Relaxation rate of a birth–death process with mate-limited reproduction

A count n = 0, 1, 2, … rises by one at rate b(n) = 16 + 6n²/(n + 3) (inflow + mate-limited reproduction) and falls by one at rate d(n) = 0.25n + 0.25n(n − 1) + 0.2n(n − 1)(n − 2) (decay + pairwise competition + three-body loss). Bound the generator's gap Δ, with no cut-off on n.

Bounds are rounded outwards (lower ones down, upper ones up), and the constant B in Hardy's inequality is rounded up. Percentages come from the printed bounds.

For any observable f, the differences f(n+1) − f(n) decay under a tridiagonal matrix whose row n is −d(n), a(n) = b(n) + d(n+1), −b(n+1). Constants drop out, so its lowest level is Δ. A positive trial vector with successive ratios v(n) gives Chen's Barta-type bound Δ ≥ inf κ(n), κ = a(n) − d(n)/v(n−1) − b(n+1)v(n).
With v = 1, κ = (12n⁴ + 82n³ + 15n² − 829n − 300)/[20(n + 3)(n + 4)], and runs −1.25, −2.55, −1.75, 89/140, 309/70, 9.5, …. Its least value is at n = 1, and gives no bound.

From π(n+1)/π(n) = b(n)/d(n+1), the equilibrium π runs 7.3×10⁻⁶, 0.00047, 0.0082, 0.049, 0.140, 0.228, 0.240, 0.177, 0.097, 0.041, 0.014, 0.0037, …, with median 6. Hardy's inequality gives Δ ≥ 1/(4B), where B is the largest product of a tail's probability and the resistance Σ1/(πb) between it and the median. From the unrounded π, the largest on each side are 0.1982 × 0.3660 for n ≤ 4 and 0.1557 × 0.2282 for n ≥ 8. So Δ ≥ 1/(4 × 0.0726) ≥ 3.44.

To force κ ≥ x, take p(n) = b(n+1)v(n) from the pivots p(n) = a(n) − x − b(n)d(n)/p(n−1). Long values of b, d and a are shown to five digits, but used unrounded:
n | b | d | a | p at x = 10.7, rounded down | at 10.8, up
0 | 16 | 0 | 16.25 | 5.55 | 5.45
1 | 17.5 | 0.25 | 18.5 | 7.011 | 6.898
2 | 20.8 | 1 | 24.25 | 10.58 | 10.44
3 | 25 | 3.45 | 33.8 | 14.94 | 14.74
4 | 208/7 | 8.8 | 1343/28 | 19.76 | 19.43
5 | 34.75 | 18.25 | 67.75 | 24.95 | 24.32
6 | 40 | 33 | 94.25 | 30.64 | 29.18
7 | 45.4 | 54.25 | 128.6 | 37.51 | 33.4
8 | 560/11 | 83.2 | 171.96 | 48.33 | 34.35
9 | 56.5 | 121.05 | 225.5 | 73.28 | 15.6
10 | 808/13 | 169 | 15101/52 | – | −393.7
As p(9) ≥ b(10), continue with v = 1. Then κ(10 + j) − 10.7 ≥ (12j⁴ + 562j³ + 9461j² + 66293j + 155962)/[20(j + 13)(j + 14)] ≥ 0, so Δ ≥ 10.7. The pivot −393.7 shows that a finite block has a level at or below 10.8, so Δ ≤ 10.8.

The same two tests, with x optimized:
pivots kept | tail v | Δ ≥ | Δ ≤ | width over the best upper bound | seconds
2 | 1 | none | 15.1 | – | 0.1
4 | 1 | 0.300 | 13.6 | 124% | 0.1
6 | 1 | 6.39 | 12.3 | 55% | 0.1
8 | 1 | 10.22 | 11.18 | 8.9% | 0.1
10 | 1 | 10.731 | 10.809 | 0.72% | 0.1
12 | 1 | 10.7588 | 10.7622 | 0.032% | 0.1
14 | 1 | 10.7597 | 10.7599 | 0.0019% | 0.1

So 10.7597 ≤ Δ ≤ 10.7599, a width of 0.0019% of the upper bound. Hardy reaches 32% of that bound. The test function n has ⟨b⟩/Var n ≈ 39.6/2.64, about 1.39 times that bound (uncertified).